Lower bounds from smaller clusters, for an exciton on a neutral double donor with hole mass 1 and electron mass 3 in a plane

Five point charges move in a continuous plane, with H = Σ pᵢ²/2mᵢ + Σᵢ<ⱼ qᵢqⱼ/rᵢⱼ and ħ = 1. Particles 1 to 5 have charges +2, −1, −1, −1, +1 and masses ∞, 3, 3, 3, 1. E is the bottom of the spectrum. No exclusion principle is imposed, as if identical particles were bosons or all had different internal states. Labels such as 12 name groups of particles. Bound E by splitting H.

Bounds are rounded outwards (lower ones down, upper ones up). Gaps, and percentages of them, come from the printed numbers.

If H is split into pieces, E is at least the sum of their ground energies. An attraction −g/r with kinetic energy νk²/2, where the momentum k is conjugate to the separation, has the ground energy −2g²/ν. An isolated pair has ν = 1/mᵢ + 1/mⱼ:
attracting pairs | g | ν | energy alone
12, 13, 14 | 2 | 1/3 | −24
25, 35, 45 | 1 | 4/3 | −1.5

Drop the repulsions (15, 23, 24, 34) and divide each particle's kinetic energy equally among its attractions. Rounded down, the pairs get ν₁₂ = ν₁₃ = ν₁₄ = 1/6; ν₂₅ = ν₃₅ = ν₄₅ = 0.5, so E ≥ −2[3 × 4/(1/6) + 3 × 1/0.5] = −156.00. Better, particle 2 gives all to 12; 3 gives all to 13; 4 gives all to 14; 5 gives 1/3 to 25, 1/3 to 35 and 1/3 to 45. Then ν₁₂ = ν₁₃ = ν₁₄ = ν₂₅ = ν₃₅ = ν₄₅ = 1/3, and E ≥ −2[3 × 4/(1/3) + 3 × 1/(1/3)] = −90.00.

Any combination Σcₙpₙ with cⱼ − cᵢ = 1 (and c₁ = 0) is conjugate to the separation of i and j. A semidefinite program picks
k₁₂ = p₂ + 0.002p₃ + 0.002p₄ + 0.11p₅, ν₁₂ = 0.325
k₁₃ = 0.002p₂ + p₃ + 0.002p₄ + 0.11p₅, ν₁₃ = 0.325
k₁₄ = 0.002p₂ + 0.002p₃ + p₄ + 0.11p₅, ν₁₄ = 0.325
k₂₅ = −0.127p₂ + 0.015p₃ + 0.015p₄ + 0.873p₅, ν₂₅ = 0.431
k₃₅ = 0.015p₂ − 0.127p₃ + 0.015p₄ + 0.873p₅, ν₃₅ = 0.431
k₄₅ = 0.015p₂ + 0.015p₃ − 0.127p₄ + 0.873p₅, ν₄₅ = 0.431
To three decimals, Σνk² is 0.332p₂² + 0.332p₃² + 0.332p₄² + 0.997p₅² − 0.001p₂·p₅ − 0.001p₃·p₅ − 0.001p₄·p₅, and twice the kinetic energy is 0.333p₂² + 0.333p₃² + 0.333p₄² + p₅². Unrounded, the latter minus the former is positive semidefinite. So E ≥ −2[3 × 4/0.325 + 3 × 1/0.431] ≥ −87.77.

A triple can also keep part of a repulsion. Each takes a positive part of the kinetic form, which fixes its three ν (rounded here, with their shares of the isolated values; the rest of each is spent in triples that lack that pair). Its energy is at least inf (hφ)/φ for its Hamiltonian h and any φ > 0 (Barta). Here log φ is a polynomial of 255 terms in compactified distances, and Bernstein expansions verify the infimum. With optimized shares:
123 (and likewise 124, 134): potential −0.86/r₁₂ − 0.86/r₁₃ + 1/r₂₃, with ν₁₂ = 0.1374 (41%), ν₁₃ = 0.1374 (41%), ν₂₃ = 0.2495 (37%). Its pair 12 alone would have −10.77, and the triple is above −11.203.
125 (and likewise 135, 145): potential −0.28/r₁₂ − 1/r₂₅ + (2/3)/r₁₅, with ν₁₂ = 0.05790 (17%), ν₂₅ = 0.56766 (43%), ν₁₅ = 0.31069 (31%). Its pair 25 alone would have −3.523, and the triple is above −3.602.
No attraction goes to 235, 245 or 345. So E ≥ −3 × 11.203 − 3 × 3.602 ≥ −44.42.

From above, 300 correlated Gaussians give E ≤ −40.50, in ball arithmetic. Relative to that energy:
pieces | E ≥ | gap | seconds
pairs, equal shares | −156.00 | 285% | –
pairs, tuned shares | −90.00 | 122% | –
pairs, mixed momenta | −87.77 | 117% | 0.03
triples | −44.42 | 9.7% | 120
Thus −44.42 ≤ E ≤ −40.50, from the row for triples. Triples close 92% of the gap that pairs leave.

The rest is uncertified. The triples' own trial energies add up to −43.76, so up to about 17% of their gap comes from bounding them, and the rest from the splitting. With the repulsions dropped, the best triples would give about −86.1. In the Gaussian state the repulsion is 5.68 (15) and 24.2 (23, 24, 34), or 63% of the pairs' gap of 47.27. Each triple's mean in that state exceeds its bound. The last column is the loss, relative to |E|, of the best splitting without that triple and its copies.
triple | mean | excess, over all copies | loss without it
123 (×3) | −10.404 | 2.397 | 71%
125 (×3) | −3.099 | 1.509 | 22%

The relaxations' optimal ⟨1/r⟩, beside the Gaussian state's:
pairs | coupling | pairs' optimum | triples' optimum | Gaussians
12, 13, 14 | −2 | 24.6 | 16 | 17.0
15 | +2 | dropped | 3.1 | 2.84
23, 24, 34 | +1 | dropped | 5.8 | 8.08
25, 35, 45 | −1 | 9.28 | 4.5 | 2.98